Two biased qubits with Heisenberg exchange, and one mode with tilted coupling

With Pauli matrices X, Y, Z and an untruncated oscillator a, in units of a's quantum,
H = 0.1(X₁ + X₂) + 0.5Z₁ + Z₂ − 0.25(X₁X₂ + Y₁Y₂ + Z₁Z₂) + a†a + (0.8X₁ + 0.4Z₁)(a + a†).
Bound the ground energy E from below, by sums of squares and by constraints on the ground state's moments.

Bounds are rounded outwards (lower ones down, upper ones up). Gaps and percentages come from the printed numbers, unless stated otherwise.

H is real. A Ritz state with up to 10 quanta gives E ≤ −2.3773738, which is S ≈ 0.613 below the uncoupled level at −1.764. Dropping the square A†A with A = 0.8X₁ + 0.4Z₁ + a leaves −0.8 + 0.1(X₁ + X₂) + 0.5Z₁ + Z₂ − 0.25(X₁X₂ + Y₁Y₂ + Z₁Z₂), so E ≥ −2.5643, a gap of 0.30 S.

Any other squares A†A may be dropped too, if what remains acts on the qubits alone. Letting A combine a, a† and qubit operators of the same symmetry gives −2.4005, closing 88% of that gap. Further terms in A, the best pair first, with the runners-up in brackets:
X₁a and X₁a†: −2.3809, 98% closed (in their place, the pair with X₁Z₂a would reach about −2.3818 and that with Z₁Z₂a −2.3931).
iY₁a and iY₁a†: −2.37828, 99.5% closed (in their place, the pair with Z₁a would reach about −2.37828 and that with iY₁Z₂a −2.37893).

Pruned and rounded, such a certificate is H = R + Σ Qᵢⱼvᵢ†vⱼ, with Q positive semidefinite and given by its lower triangle:
v = (1, X₁, iY₁, a, a†, X₁a, X₁a†, iY₁a),
Q = [0.165; 0.022, 0.798; −0.156, −0.35, 0.295; −0.19, 0.574, −0.05, 0.707; 0.072, 0.124, −0.122, −0.009, 0.053; 0.047, −0.008, −0.025, −0.038, 0.009, 0.039; 0.055, 0.088, −0.089, −0.009, 0.038, 0.009, 0.029; 0.072, −0.286, 0.038, −0.338, 0, 0, 0, 0.172].
Expanding reproduces H's terms with oscillators, here up to adjoints:
X₁a: 0.047 + 0.055 + 0.574 + 0.124 = 0.8
Z₁a: 0.286 + 0.025 + 0.089 = 0.4
a†a: 0.707 + 0.053 + 0.039 + 0.029 + 0.172 = 1
a: −0.19 + 0.072 − 0.008 + 0.088 + 0.038 = 0
iY₁a: 0.072 + 0.05 − 0.122 = 0
a²: −0.009 + 0.009 = 0
X₁a²: −0.009 + 0.009 = 0
X₁a†a: −2·0.038 + 2·0.038 = 0
What remains is R = −1.34 − 0.02X₁ − 0.2Z₁ + 0.1X₂ + Z₂ − 0.25(X₁X₂ + Y₁Y₂ + Z₁Z₂), whose lowest eigenvalue gives E ≥ −2.396. This short version closes 90% of the first gap.

Allowing every A that is linear in the oscillator is the same as minimizing ⟨H⟩ over moments of degree 2 with all ⟨A†A⟩ ≥ 0, and gives −2.37815. An eigenstate also has ⟨[H, O]⟩ = 0, which that optimum violates. Of the most violated cases, these four gain most, with shares from unrounded bounds:
[H, Z₁a] = −0.4 − 0.8iY₁ − 0.2iY₁a − Z₁a − 0.5i(X₁Y₂a − Y₁X₂a) − 1.6i(Y₁a² + Y₁a†a) has the mean 0.029. Imposed alone, it closes 22% of what is left.
[H, Z₁Z₂a] = −0.4Z₂ − 0.8iY₁Z₂ − 0.2i(Y₁Z₂a + Z₁Y₂a) − Z₁Z₂a − 1.6i(Y₁Z₂a² + Y₁Z₂a†a) has the mean −0.027. Imposed alone, it closes 20% of what is left.
[H, X₁X₂a] = −0.8X₂ + 0.4iY₁X₂ − X₁X₂a + 2iX₁Y₂a + iY₁X₂a + 0.8i(Y₁X₂a² + Y₁X₂a†a) has the mean 0.014. Imposed alone, it closes 8.9% of what is left.
[H, Z₁X₂a] = −0.4X₂ − 0.8iY₁X₂ + 0.5i(Y₁a − Y₂a) − 0.2iY₁X₂a − Z₁X₂a + 2iZ₁Y₂a − 1.6i(Y₁X₂a² + Y₁X₂a†a) has the mean −0.013. Imposed alone, it closes 5.4% of what is left.
A ground state has ⟨O†[H, O]⟩ ≥ 0 as well, since O cannot lower its energy. One case limits the fourth moment:
O = a²: ⟨1.6X₁a†²a + 0.8Z₁a†²a + 2a†²a²⟩ ≤ 0.

In the table O runs over the products whose commutator fits the degree, and ⟨Oᵢ†[H, Oⱼ]⟩ is a positive matrix.
constraints | moments | lower bound | gap/S | time
degree 2: squares | 51 | −2.37815 | 0.0013 | 10 ms
and [H, O] | 51 | −2.37753 | 2.5e-4 | 20 ms
and O†[H, O] | 51 | −2.3773752 | 2.3e-6 | 50 ms
degree 4: squares alone | 125 | −2.37815 | 0.0013 | 50 ms
and O†[H, O] for O = a² | 125 | −2.37749 | 1.9e-4 | 40 ms
and [H, O] | 125 | −2.377398 | 3.9e-5 | 40 ms
and O†[H, O] | 125 | −2.3773751* | 2.1e-6 | 0.2 s
*Proved, but the solver was too inaccurate to tell whether these constraints give more.
Squares of degree 4 alone gain nothing, as their quartic terms cannot cancel. The solver's residuals are bounded with the ground state's ‖aᵏψ‖ ≤ 1.2ᵏ, which follows from taking those powers for O. Maximizing ⟨H⟩ under the last row's constraints gives E ≤ −2.3773727 with no trial state.

With ⟨H⟩ held below the Ritz bound, the sixth row encloses these moments of the equal mixture of ground states:
moment | first row's optimum (uncertified) | proved
⟨X₁⟩ | −0.644 | [−0.6508, −0.6503]
⟨Z₁⟩ | −0.725 | [−0.7255, −0.7253]
⟨X₂⟩ | −0.215 | [−0.2161, −0.2159]
⟨Z₂⟩ | −0.976 | [−0.9759, −0.9757]
⟨X₁X₂⟩ | 0.139 | [0.1396, 0.1397]
⟨Y₁Y₂⟩ | 0.009 | [0.0105, 0.0106]
⟨Z₁Z₂⟩ | 0.706 | [0.7066, 0.7068]
⟨X₁a⟩ | −0.617 | [−0.6160, −0.6158]
⟨Z₁a⟩ | −0.538 | [−0.5401, −0.5398]